The transverse-field Ising model on an 8-site fragment of the face-centred cubic lattice, at Γ = 1.5

With Pauli matrices on 8 sites, H = C − Γ Σ Xᵢ and C = Σ J ZᵢZⱼ over 15 bonds:
J = 2 on 2–8
J = 1 on 2–4, 2–5, 2–6, 2–7, 4–8, 5–8, 6–8, 7–8
J = −1 on 1–4, 1–6, 3–5, 3–7, 4–6, 5–7
Bound the lowest energy E₀.

Bounds are rounded outwards (lower ones down, upper ones up), and the values g(b) are rounded down before they are summed. Errors come from the printed bounds.

C is least, −12, in 2 configurations, such as {1,3…7} down, which frustrates 2–8. So −12 − 8×1.5 = −24 ≤ E₀ ≤ −12. Give each site half of its bonds' energy, of size at most ½Σ|J|. Xᵢ anticommutes with that, so E₀ ≥ −2×√(1.5² + 1²) − 4×√(1.5² + 2²) − 2×√(1.5² + 3²) ≥ −20.314. That ignores frustration. Sharing out only 0.8C, and bounding the rest by C's minimum, E₀ ≥ −0.2×12 − 2×√(1.5² + 0.8²) − 4×√(1.5² + 1.6²) − 2×√(1.5² + 2.4²) ≥ −20.234.

No off-diagonal element is positive, so E₀ ≥ min Hψ/ψ over configurations, for any ψ > 0 (Barta). Take ψ = r^(C/2) with r = 0.774. If flipping site i raises C by 2bᵢ, then Hψ/ψ = Σ g(bᵢ) with g(b) = −b/2 − 1.5×0.774ᵇ, which is at least −3.323 at b = 6, −2.539 at 4, −1.899 at 2, −1.5 at 0, −1.504 at −2, −2.18 at −4, −3.977 at −6. The worst configuration at each value of C:
C | configurations | down spins of the worst | Hψ/ψ
−12 | 2 | {1,3…7} | 4g(4) + 4g(2) ≥ −17.752
−8 | 12 | {2} | g(6) + 6g(2) + g(−2) ≥ −16.221
−4 | 70 | {1,3,4,5,6} | 2g(4) + 2g(2) + 3g(0) + g(−4) ≥ −15.556
0 | 96 | {1,3,4,6} | 2g(4) + g(2) + 5g(−2) ≥ −14.497
4 | 54 | {} | 2g(2) + 4g(0) + 2g(−6) ≥ −17.752
8 | 20 | {1} | g(2) + 2g(0) + 3g(−2) + 2g(−6) ≥ −17.365
12 | 2 | {1,3} | 6g(−2) + 2g(−6) ≥ −16.978
So Barta's bound is E₀ ≥ −17.752.

The eigenvector certifies −15.49759 ≤ E₀ ≤ −15.49758. It has mean X ≈ 0.62, and weight ≈ 0.42 on the 2 minima of C. Optimized Barta and Rayleigh bounds, with sizes counted after symmetry, and errors from that upper end relative to the 3.49758 that it gains below −12:
  log ψ ∝ C (1 parameter): −17.749 (64%) and −15.154 (9.8%)
  a weight per bond (4 parameters): −16.127 (18%) and −15.283 (6.1%)
  + ZᵢZⱼ at distance 2 (6 parameters): −15.912 (12%) and −15.444 (1.5%)
  + all ZᵢZⱼ (8 parameters): −15.826 (9.4%) and −15.469 (0.82%)
  + any function of each bᵢ (14 parameters): −15.608 (3.2%) and −15.4905 (0.20%)
Minimizing ⟨H⟩ subject only to ⟨O†O⟩ ≥ 0 needs no enumeration. It gives −15.950 (13%; 27 moments) with O spanned by 1 and single Paulis, −15.950 (13%; 51 moments) with bond ZZ too and −15.525 (0.78%; 219 moments, 0.2 s) with all bond strings.

The two simple lower bounds at other fields, each retuned, with wC shared out among the sites and the rest bounded by C's minimum:
Γ | w | anticommutation ≥ | r | Barta ≥ | E₀ ≤
0.25 | 0.15 | −13.38 | 0.57 | −12.44 | −12.09
1 | 0.55 | −17.49 | 0.722 | −15.18 | −13.50
3 | 1 | −29.24 | 0.859 | −27.39 | −25.51
10 | 1 | −81.78 | 0.952 | −81.11 | −80.44